# Decoupling the two spins with squares of Cholesky vectors: 4 electrons in 3 orbitals of [H₃C···H···NH₂]⁻ with H1 1.31 Å from C and 1.24 Å from N

The reacting complex [H₃C···H···NH₂]⁻, with H1 1.31 Å from C and 1.24 Å from N, in a straight line. We keep 4 electrons in 3 localized RHF/def2-SVP orbitals, and freeze the other 16. Filled in the mean field: 1 = σ(H1–N), 2 = σ(H1–C). Empty: 3 = σ*(C–H1–N). The exchange integrals (pq|pq) listed below are rounded up, to keep the repulsion positive.

H = Σ h_pq E_pq + ½ Σ (pq|rs) (E_pq E_rs − δ_qr E_ps), where E_pq = a†_p↑ a_q↑ + a†_p↓ a_q↓. It is defined by these rounded integrals, in units of 5 millihartree, with h_pq = h_qp and (pq|rs) = (qp|rs) = (rs|pq). Any others are zero.
h11 = −351, h22 = −299, h33 = −179, h12 = −43, h13 = 10, h23 = 29
(11|11) = 147, (11|22) = 69, (11|33) = 111, (22|22) = 122, (22|33) = 104, (33|33) = 127
(12|12) = 4, (13|13) = 23, (23|23) = 22
(11|12) = 4, (11|13) = 18, (11|23) = −21, (22|12) = 4, (22|13) = −17, (22|23) = 7, (33|12) = 8, (33|13) = −10, (33|23) = −15
(12|13) = −5, (12|23) = −6, (13|23) = 2

Proved bounds are rounded outwards, and the gaps between them come from the printed numbers. Means, estimates and other approximate numbers below are rounded one at a time, so a list of them can miss its exact total in the last digit, and one that shows as zero may just be small. The bounds and gains that are used to compare choices come from unrounded coefficients, so a proof with rounded ones can differ from them. Choices that are combined are tuned again together, so their gains do not simply add.

The aim is to bound the lowest energy E of 4 electrons from below. Every level has a state with two electrons of each spin. One spin then has 3 states, against 9 for both together. So the plan is to pay for the repulsion between opposite spins with squares, and to solve what is left for each spin exactly.

## A trial state

H is small enough to diagonalize numerically, so we use the ground state and its energy to choose a short trial state, allowing up to seven configurations and 26 determinants in all. For an upper bound, mix these configurations, where |220⟩ means a†_1↑ a†_1↓ a†_2↑ a†_2↓ acting on the vacuum, and so on:
φ1 = |220⟩
φ2 = |202⟩
φ3 = |022⟩
The determinant |220⟩ has the energy −2·351 − 2·299 + 147 + 122 + 4·69 − 2·4 = −763. By the Slater–Condon rules, the lower triangle of ⟨φi|H + 763|φj⟩ is
φ1: 0
φ2: 22, 375
φ3: 23, 4, 428
Take ψ = 20 φ1 − φ2 − φ3. Then ⟨ψ|H + 763|ψ⟩ = −989 and ⟨ψ|ψ⟩ = 402, so E ≤ −763 − 989/402 ≤ −765.46.

## The repulsion between the spins

For one spin, let δn1 be the occupation of orbital 1 less its value in φ1, let T12 = a†_1 a_2 + a†_2 a_1, and so on, and let X_pq be δn_p for p = q and T_pq for p < q. Then
H = −407 + H↑ + H↓ + C, with C = Σ (pq|rs) X_pq↑ X_rs↓.
Here H↑ has all the terms that act only on up electrons, along with the mean field of the down electrons in φ1, and likewise H↓. Eliminate δn3, since the δn add up to zero, and factorize C by Cholesky's method, each time taking the largest remaining diagonal element among the T that excite φ1. With the vectors rounded, and their weights lowered to keep the rest positive,
C = 22.8 L1↑ L1↓ + 21.6 L2↑ L2↓ + C′
L1 = T13 + 1.22 δn1 − 0.3 δn2 − 0.22 T12 + 0.09 T23
L2 = T23 − 0.39 δn1 + 1.04 δn2 − 0.25 T12
Exact elimination shows that the matrix of C′ is positive too, so C′ is a sum of more such terms.

## The plain squares

The square (L↑ + L↓)² shows that L↑ L↓ ≥ −½ L↑² − ½ L↓². Using this for every term cancels the repulsion within each spin too, and leaves each spin the one-electron operator
F = −200.5 − 6 δn1 + 9 δn2 + 165 δn3 − 32 T12 + 11 T13 + 7.5 T23
Its lowest eigenvalue, rounded down and checked in exact arithmetic, gives Onsager's bound, E ≥ −407 − 2·201.41 = −809.82, which is about 44.36 below the upper bound. In φ1, each T_ia from a filled to an empty orbital has ⟨T_ia²⟩ = 1, so these squares have the mean Σ (ia|ia) = 23 + 22 = 45.

## Squares that nearly vanish

Let A be the anti-Hermitian partner of L, with a†_i a_a − a†_a a_i in place of each such T_ia, and no other terms. Then L + A annihilates φ1. For any w > 0 and any y,
w |L↑ + y A↑ + L↓/4w|² = ½ L↑ L↓ + w |L↑ + y A↑|² + L↓²/16w,
where |B|² = B†B, and the same square with the spins exchanged pays for the other half. The plain square has w = ¼ and y = 0. With y near 1, a larger w lowers φ1 less, but lowers the state that L excites more. Suppose that L has the weight K, and that the state excited by its first T lies Δ above φ1 in F. If nothing else mattered, the best values would be w = √(Δ² + K²)/4K and y = Δ/√(Δ² + K²), and would raise the bound by K + Δ − √(Δ² + K²).

That estimate takes each vector alone, and ignores all other states and terms. The last column is what each really adds to those above it, with every w and y tuned (computed, not proved).

| vector | K | Δ | estimated w | estimated gain | computed gain |
| --- | --- | --- | --- | --- | --- |
| L1 | 22.8 | 171 | 1.9 | 21.29 | 21.23 |
| L2 | 21.6 | 156 | 1.8 | 20.11 | 20.20 |

Treat L1 and L2, and keep the plain squares for the rest. Each spin is then left with the matrix F − Σ K (w |L + y A|² + L²/16w − ½ L²). Rounding can spoil the best w and y, so for a proof we tune them three times, with different safety margins, and keep the best rounded set.
Tuning gives (w, y) = (1.12, 1.01) for L1 and (w, y) = (1.12, 0.98) for L2. With one spin's occupations written in a row, the diagonal elements of its matrix are then about
110: −180.7, 101: −149.3, 011: −149.4
Its lowest eigenvector has a weight of about 0.99 on the mean field, and its lowest eigenvalue is at least −180.74. So E ≥ −407 − 2·180.74 = −768.48.

The lower bound is at most 3.02 below the upper bound. Evaluating each nonnegative part in ψ shows where that slack lies.

| part | slack |
| --- | --- |
| the squares for L1 | 1.11 |
| the squares for L2 | 0.99 |
| the plain squares for the rest of C | 0.54 |
| each spin's matrix, above its lowest eigenvalue | 0.38 |

We also tried measuring each X in the squares from a new centre, found by a numerical search. A proof with the new centres raises the bound by only about 0.12, so keep the simpler one.

## Result

So −768.48 ≤ E ≤ −765.46 is proved for this Hamiltonian. The window is 3.02 wide (about 15 millihartree), against the 2.46 by which the upper bound lies below the mean-field determinant. Diagonalizing in floating point gives E ≈ −765.50, which isn't part of the proof.

# The same method for one N–H σ bond and one lone pair of [H₃C···H···NH₂]⁻ with H1 2.37 Å from C and 1.02 Å from N

The reacting complex [H₃C···H···NH₂]⁻, with H1 2.37 Å from C and 1.02 Å from N, in a straight line. We keep 4 electrons in 3 localized RHF/def2-SVP orbitals, and freeze the other 16. Filled in the mean field: 1 = σ(H1–N), 2 = sp(C). Empty: 3 = σ*(H1–N). The exchange integrals (pq|pq) listed below are rounded up, to keep the repulsion positive.

H = Σ h_pq E_pq + ½ Σ (pq|rs) (E_pq E_rs − δ_qr E_ps), where E_pq = a†_p↑ a_q↑ + a†_p↓ a_q↓. It is defined by these rounded integrals, in units of 5 millihartree, with h_pq = h_qp and (pq|rs) = (qp|rs) = (rs|pq). Any others are zero.
h11 = −363, h22 = −206, h33 = −167, h12 = −6, h13 = −5, h23 = −10
(11|11) = 156, (11|22) = 47, (11|33) = 132, (22|22) = 105, (22|33) = 57, (33|33) = 128
(12|12) = 1, (13|13) = 32, (23|23) = 7
(11|12) = −3, (11|13) = −11, (11|23) = 13, (22|12) = 1, (22|13) = 8, (22|23) = −12, (33|12) = −1, (33|13) = 2, (33|23) = 11
(12|13) = 4

The aim is to bound the lowest energy E of 4 electrons from below. Every level has a state with two electrons of each spin. One spin then has 3 states, against 9 for both together.

## A trial state

H is small enough to diagonalize numerically, so we use the ground state and its energy to choose a short trial state, allowing up to seven configurations and 26 determinants in all. For an upper bound, mix these configurations, where |220⟩ means a†_1↑ a†_1↓ a†_2↑ a†_2↓ acting on the vacuum, and so on:
φ1 = |220⟩
φ2 = |022⟩
The determinant |220⟩ has the energy −2·363 − 2·206 + 156 + 105 + 4·47 − 2·1 = −691. By the Slater–Condon rules, the lower triangle of ⟨φi|H + 691|φj⟩ is
φ1: 0
φ2: 32, 392
Take ψ = 50 φ1 − 4 φ2. Then ⟨ψ|H + 691|ψ⟩ = −6528 and ⟨ψ|ψ⟩ = 2516, so E ≤ −691 − 6528/2516 ≤ −693.59.

## The repulsion between the spins

For one spin, let δn1 be the occupation of orbital 1 less its value in φ1, let T12 = a†_1 a_2 + a†_2 a_1, and so on, and let X_pq be δn_p for p = q and T_pq for p < q. Then
H = −355 + H↑ + H↓ + C, with C = Σ (pq|rs) X_pq↑ X_rs↓.
Eliminate δn3, since the δn add up to zero, and factorize C by Cholesky's method, each time taking the largest remaining diagonal element among the T that excite φ1. With the vectors rounded, and their weights lowered to keep the rest positive,
C = 31.7 L1↑ L1↓ + 6.9 L2↑ L2↓ + C′
L1 = T13 − 0.41 δn1 + 0.19 δn2 + 0.13 T12
L2 = T23 + 0.29 δn1 − 3.29 δn2
Exact elimination shows that the matrix of C′ is positive too, so C′ is a sum of more such terms.

## The plain squares

The square (L↑ + L↓)² shows that L↑ L↓ ≥ −½ L↑² − ½ L↓². Using this for every term cancels the repulsion within each spin too, and leaves each spin the one-electron operator
F = −187.5 − 51.5 δn1 + 41.5 δn2 + 127.5 δn3 − 9 T12 − 6.5 T13 − 9.5 T23
Its lowest eigenvalue, rounded down and checked in exact arithmetic, gives Onsager's bound, E ≥ −355 − 2·188.71 = −732.42, which is about 38.83 below the upper bound. In φ1, each T_ia from a filled to an empty orbital has ⟨T_ia²⟩ = 1, so these squares have the mean Σ (ia|ia) = 32 + 7 = 39.

## Squares that nearly vanish

The last column is what each really adds to those above it, with every w and y tuned (computed, not proved).

| vector | K | Δ | estimated w | estimated gain | computed gain |
| --- | --- | --- | --- | --- | --- |
| L1 | 31.7 | 179 | 1.4 | 28.91 | 27.70 |
| L2 | 6.9 | 86 | 3.1 | 6.62 | 9.12 |

Treat L1 and L2, and keep the plain squares for the rest.
Tuning gives (w, y) = (1.27, 1) for L1 and (w, y) = (0.88, 1.05) for L2. With one spin's occupations written in a row, the diagonal elements of its matrix are then about
110: −170.3, 101: −159.1, 011: −160.3
Its lowest eigenvector has a weight of about 1.00 on the mean field, and its lowest eigenvalue is at least −170.31. So E ≥ −355 − 2·170.31 = −695.62.

The lower bound is at most 2.03 below the upper bound.

| part | slack |
| --- | --- |
| the squares for L1 | 0.26 |
| the squares for L2 | 1.01 |
| the plain squares for the rest of C | 0.53 |
| each spin's matrix, above its lowest eigenvalue | 0.22 |
| rounding of the total and of the rows above | 0.01 |

We also tried measuring each X in the squares from a new centre, found by a numerical search. A proof with the new centres raises the bound by only about 0.10, so keep the simpler one.

## Result

So −695.62 ≤ E ≤ −693.59 is proved for this Hamiltonian. The window is 2.03 wide (about 10 millihartree), against the 2.59 by which the upper bound lies below the mean-field determinant. Diagonalizing in floating point gives E ≈ −693.73, which isn't part of the proof.

# The same method for one C–H σ bond and one C–S σ bond of thiirane with its C2–H7 bond stretched to 2.25 Å

Thiirane (C₂H₄S, SMILES C1CS1, with its heavy atoms numbered from the left), with its C2–H7 bond stretched from 1.08 to 2.25 Å. Bond lengths in Å: C2–S 1.80. We keep 4 electrons in 4 localized RHF/cc-pVDZ orbitals, and freeze the other 28. Filled in the mean field: 1 = σ(C2–S), 2 = σ(C2–H7). Empty: 3 = σ*(C2–S), 4 = σ*(C2–H7). The exchange integrals (pq|pq) listed below are rounded up, to keep the repulsion positive.

H = Σ h_pq E_pq + ½ Σ (pq|rs) (E_pq E_rs − δ_qr E_ps), where E_pq = a†_p↑ a_q↑ + a†_p↓ a_q↓. It is defined by these rounded integrals, in units of 10 millihartree, with h_pq = h_qp and (pq|rs) = (qp|rs) = (rs|pq). Any others are zero.
h11 = −181, h22 = −138, h33 = −116, h44 = −127, h12 = −5, h13 = −16, h14 = −2, h23 = −3, h24 = −19, h34 = −3
(11|11) = 57, (11|22) = 29, (11|33) = 50, (11|44) = 34, (22|22) = 43, (22|33) = 29, (22|44) = 43, (33|33) = 49, (33|44) = 34, (44|44) = 47
(12|12) = 2, (13|13) = 13, (14|14) = 2, (23|23) = 2, (24|24) = 16, (34|34) = 2
(11|12) = 1, (11|13) = 4, (11|23) = 3, (11|24) = 11, (22|12) = 2, (22|13) = 7, (22|14) = 2, (22|23) = −1, (22|24) = −1, (33|12) = 1, (33|13) = 5, (33|23) = 2, (33|24) = 11, (33|34) = −1, (44|12) = 2, (44|13) = 9, (44|14) = 2, (44|24) = 2
(12|13) = 2, (12|14) = 1, (12|23) = 1, (12|24) = 1, (12|34) = 1, (13|14) = 1, (13|24) = 5, (13|34) = −1, (14|23) = 1, (14|34) = 1, (23|24) = 1, (23|34) = 1, (24|34) = −1

The aim is to bound the lowest energy E of 4 electrons from below. Every level has a state with two electrons of each spin. One spin then has 6 states, against 36 for both together.

## A trial state

H is small enough to diagonalize numerically, so we use the ground state and its energy to choose a short trial state, allowing up to seven configurations and 26 determinants in all. For an upper bound, mix these configurations, where |20↑↓⟩ means a†_1↑ a†_1↓ a†_3↑ a†_4↓ acting on the vacuum, and so on:
φ1 = |2200⟩
φ2 = |2002⟩
φ3 = |0220⟩
φ4 = |↑↑↓↓⟩ + |↑↓↑↓⟩ − 2|↑↓↓↑⟩ − 2|↓↑↑↓⟩ + |↓↑↓↑⟩ + |↓↓↑↑⟩
φ5 = |0022⟩
φ6 = |20↑↓⟩ − |20↓↑⟩
φ7 = |↑20↓⟩ − |↓20↑⟩
The determinant |2200⟩ has the energy −2·181 − 2·138 + 57 + 43 + 4·29 − 2·2 = −426. By the Slater–Condon rules, the lower triangle of ⟨φi|H + 426|φj⟩ is
φ1: 0
φ2: 16, 46
φ3: 13, 0, 122
φ4: −30, −24, −24, 1146
φ5: 0, 13, 16, −30, 168
φ6: 2, −8, 0, −6, −2, 134
φ7: 2, −2, −2, 18, 0, −2, 94
Take ψ = 100 φ1 − 31 φ2 − 10 φ3 + 2 φ4 + 3 φ5 − 3 φ6 − 3 φ7. Then ⟨ψ|H + 426|ψ⟩ = −76972 and ⟨ψ|ψ⟩ = 11154, so E ≤ −426 − 76972/11154 ≤ −432.90.

## The repulsion between the spins

For one spin, let δn1 be the occupation of orbital 1 less its value in φ1, let T12 = a†_1 a_2 + a†_2 a_1, and so on, and let X_pq be δn_p for p = q and T_pq for p < q. Then
H = −158 + H↑ + H↓ + C, with C = Σ (pq|rs) X_pq↑ X_rs↓.
Eliminate δn4, since the δn add up to zero, and factorize C by Cholesky's method, each time taking the largest remaining diagonal element among the T that excite φ1. With the vectors rounded, and their weights lowered to keep the rest positive,
C = 15.9 L1↑ L1↓ + 11.3 L2↑ L2↓ + 1.9 L3↑ L3↓ + 1.3 L4↑ L4↓ + C′
L1 = T24 + 0.56 δn1 − 0.19 δn2 + 0.56 δn3 + 0.06 T12 + 0.31 T13 + 0.06 T23 − 0.06 T34
L2 = T13 − 0.68 δn1 − 0.09 δn2 − 0.59 δn3 + 0.15 T12 + 0.09 T14 − 0.03 T23 + 0.01 T24 − 0.06 T34
L3 = T23 + 1.16 δn1 − 0.44 δn2 + 0.65 δn3 + 0.51 T12 + 0.02 T13 + 0.53 T14 + 0.03 T24 + 0.54 T34
L4 = T14 − 1.8 δn1 + 0.39 δn2 − 1.49 δn3 + 0.24 T12 − 0.03 T13 + 0.02 T23 − 0.03 T24 + 0.38 T34
Exact elimination shows that the matrix of C′ is positive too, so C′ is a sum of more such terms.

## The plain squares

The square (L↑ + L↓)² shows that L↑ L↓ ≥ −½ L↑² − ½ L↓². Using this for every term cancels the repulsion within each spin too, and leaves each spin the one-electron operator
F = −150.5 − 46 δn1 − 25.5 δn2 + 9 δn3 − 6.5 δn4 − 0.5 T12 + 0.5 T13 + T14 − 0.5 T24 − 3.5 T34
Its lowest eigenvalue, rounded down and checked in exact arithmetic, gives Onsager's bound, E ≥ −158 − 2·150.55 = −459.1, which is about 26.20 below the upper bound. In φ1, each T_ia from a filled to an empty orbital has ⟨T_ia²⟩ = 1, so these squares have the mean Σ (ia|ia) = 13 + 2 + 2 + 16 = 33.

## Squares that nearly vanish

The last column is what each really adds to those above it, with every w and y tuned (computed, not proved).

| vector | K | Δ | estimated w | estimated gain | computed gain |
| --- | --- | --- | --- | --- | --- |
| L1 | 15.9 | 19 | 0.4 | 10.12 | 10.65 |
| L2 | 11.3 | 55 | 1.2 | 10.15 | 9.24 |
| L3 | 1.9 | 34.5 | 4.5 | 1.85 | 1.38 |
| L4 | 1.3 | 39.5 | 7.6 | 1.28 | 0.77 |

Treat L1, L2, L3 and L4, and keep the plain squares for the rest.
Tuning gives (w, y) = (0.36, 0.65) for L1, (w, y) = (0.83, 0.96) for L2, (w, y) = (0.54, 0.94) for L3 and (w, y) = (0.83, 0.88) for L4. With one spin's occupations written in a row, the diagonal elements of its matrix are then about
1100: −139.3, 1010: −122.5, 0110: −123.8, 1001: −137.3, 0101: −119.4, 0011: −126.9
Its lowest eigenvector has a weight of about 0.90 on the mean field, and its lowest eigenvalue is at least −139.54. So E ≥ −158 − 2·139.54 = −437.08.

The lower bound is at most 4.18 below the upper bound.

| part | slack |
| --- | --- |
| the squares for L1 | 0.70 |
| the squares for L2 | 0.49 |
| the squares for L3 | 0.73 |
| the squares for L4 | 0.24 |
| the plain squares for the rest of C | 1.10 |
| each spin's matrix, above its lowest eigenvalue | 0.91 |
| rounding of the total and of the rows above | 0.01 |

We also tried measuring each X in the squares from a new centre, found by a numerical search. A proof with the new centres raises the bound by only about 0.54, so keep the simpler one.

## Result

So −437.08 ≤ E ≤ −432.90 is proved for this Hamiltonian. The window is 4.18 wide (about 42 millihartree), against the 6.9 by which the upper bound lies below the mean-field determinant. Diagonalizing in floating point gives E ≈ −433.05, which isn't part of the proof.

# The same method for one B–H σ bond and one empty orbital of the cation B[CH2+]

The cation CH₄B⁺ (SMILES B[CH2+]). Bond lengths in Å: B–H4 1.17. We keep 2 electrons in 3 localized RHF/cc-pVDZ orbitals, and freeze the other 12. Filled in the mean field: 1 = σ(B–H4). Empty: 2 = p(C), 3 = σ*(B–H4). The exchange integrals (pq|pq) listed below are rounded up, to keep the repulsion positive.

H = Σ h_pq E_pq + ½ Σ (pq|rs) (E_pq E_rs − δ_qr E_ps), where E_pq = a†_p↑ a_q↑ + a†_p↓ a_q↓. It is defined by these rounded integrals, in units of 5 millihartree, with h_pq = h_qp and (pq|rs) = (qp|rs) = (rs|pq). Any others are zero.
h11 = −285, h22 = −140, h33 = −122, h12 = 15, h13 = 8, h23 = −24
(11|11) = 122, (11|22) = 57, (11|33) = 117, (22|22) = 119, (22|33) = 55, (33|33) = 121
(12|12) = 6, (13|13) = 27, (23|23) = 2
(11|12) = −15, (11|13) = −8, (11|23) = 1, (22|12) = 12, (22|13) = 7, (22|23) = −4, (33|12) = −14, (33|13) = −12, (33|23) = 1
(12|13) = 3, (12|23) = −1, (13|23) = −5

The aim is to bound the lowest energy E of 2 electrons from below. Every level has a state with one electron of each spin. One spin then has 3 states, against 9 for both together.

## A trial state

H is small enough to diagonalize numerically, so we use the ground state and its energy to choose a short trial state, allowing up to seven configurations and 26 determinants in all. For an upper bound, mix these configurations, where |0↑↓⟩ means a†_2↑ a†_3↓ acting on the vacuum, and so on:
φ1 = |200⟩
φ2 = |002⟩
φ3 = |0↑↓⟩ − |0↓↑⟩
φ4 = |020⟩
The determinant |200⟩ has the energy −2·285 + 122 = −448. By the Slater–Condon rules, the lower triangle of ⟨φi|H + 448|φj⟩ is
φ1: 0
φ2: 27, 325
φ3: 6, −46, 486
φ4: 6, 2, −56, 287
Take ψ = 50 φ1 − 4 φ2 − φ3 − φ4. Then ⟨ψ|H + 448|ψ⟩ = −6491 and ⟨ψ|ψ⟩ = 2519, so E ≤ −448 − 6491/2519 ≤ −450.57.

## The repulsion between the spins

For one spin, let δn1 be the occupation of orbital 1 less its value in φ1, let T12 = a†_1 a_2 + a†_2 a_1, and so on, and let X_pq be δn_p for p = q and T_pq for p < q. Then
H = −122 + H↑ + H↓ + C, with C = Σ (pq|rs) X_pq↑ X_rs↓.
Eliminate δn3, since the δn add up to zero, and factorize C by Cholesky's method, each time taking the largest remaining diagonal element among the T that excite φ1. With the vectors rounded, and their weights lowered to keep the rest positive,
C = 26.8 L1↑ L1↓ + 5.6 L2↑ L2↓ + C′
L1 = T13 + 0.15 δn1 + 0.7 δn2 + 0.11 T12 − 0.19 T23
L2 = T12 − 0.25 δn1 + 4.22 δn2 + 0.01 T13 − 0.08 T23
Exact elimination shows that the matrix of C′ is positive too, so C′ is a sum of more such terms.

## The plain squares

The square (L↑ + L↓)² shows that L↑ L↓ ≥ −½ L↑² − ½ L↓². Using this for every term cancels the repulsion within each spin too, and leaves each spin the one-electron operator
F = −179.5 − 118.5 δn1 − 89.5 δn2 + 37 δn3 − 11 T12 + 2.5 T13 − 22 T23
Its lowest eigenvalue, rounded down and checked in exact arithmetic, gives Onsager's bound, E ≥ −122 − 2·183.35 = −488.7, which is about 38.13 below the upper bound. In φ1, each T_ia from a filled to an empty orbital has ⟨T_ia²⟩ = 1, so these squares have the mean Σ (ia|ia) = 6 + 27 = 33.

## Squares that nearly vanish

The last column is what each really adds to those above it, with every w and y tuned (computed, not proved).

| vector | K | Δ | estimated w | estimated gain | computed gain |
| --- | --- | --- | --- | --- | --- |
| L1 | 26.8 | 155.5 | 1.5 | 24.51 | 12.91 |
| L2 | 5.6 | 29 | 1.3 | 5.06 | 16.42 |

Treat L1 and L2, and keep the plain squares for the rest.
Tuning gives (w, y) = (0.47, 0.85) for L1 and (w, y) = (0.29, 1.63) for L2. With one spin's occupations written in a row, the diagonal elements of its matrix are then about
100: −168.9, 010: −162.1, 001: −57.4
Its lowest eigenvector has a weight of about 0.98 on the mean field, and its lowest eigenvalue is at least −168.91. So E ≥ −122 − 2·168.91 = −459.82.

The lower bound is at most 9.25 below the upper bound.

| part | slack |
| --- | --- |
| the squares for L1 | 3.92 |
| the squares for L2 | 3.60 |
| the plain squares for the rest of C | 0.36 |
| each spin's matrix, above its lowest eigenvalue | 1.37 |

## Recentring

Each spin can now move away from the mean field without paying for the repulsion between the two spins' displacements. To make it pay, measure each X from a new centre x. Then
C = Σ (pq|rs) [(X↑ − x)_pq (X↓ − x)_rs + x_pq (X↑ + X↓ − x)_rs].
Treat the first term as before, with the same A, and give each spin its own linear term and half of the constant. The best centres are the means of the X in the lowest state, or mixture of states, that results.

In the present eigenvector, the largest means are about −0.02 for δn1, 0.25 for T12 and 0.04 for T13. A numerical search leads to the centres −0.06 for δn1, 0.05 for δn2, 0.01 for δn3, 0.06 for T12, −0.01 for T13 and 0.04 for T23.
Tuning gives (w, y) = (0.9, 0.97) for L1 and (w, y) = (0.36, 0.99) for L2. With one spin's occupations written in a row, the diagonal elements of its matrix are then about
100: −166.5, 010: −150.2, 001: −106.7
Its lowest eigenvector has a weight of about 1.00 on the mean field, and its lowest eigenvalue is at least −166.56. So E ≥ −122 − 2·166.56 = −455.12.

The lower bound is at most 4.55 below the upper bound.

| part | slack |
| --- | --- |
| the squares for L1 | 0.70 |
| the squares for L2 | 2.75 |
| the plain squares for the rest of C | 0.39 |
| each spin's matrix, above its lowest eigenvalue | 0.70 |
| rounding of the total and of the rows above | 0.01 |

## Result

So −455.12 ≤ E ≤ −450.57 is proved for this Hamiltonian. The window is 4.55 wide (about 23 millihartree), against the 2.57 by which the upper bound lies below the mean-field determinant. Diagonalizing in floating point gives E ≈ −450.60, which isn't part of the proof.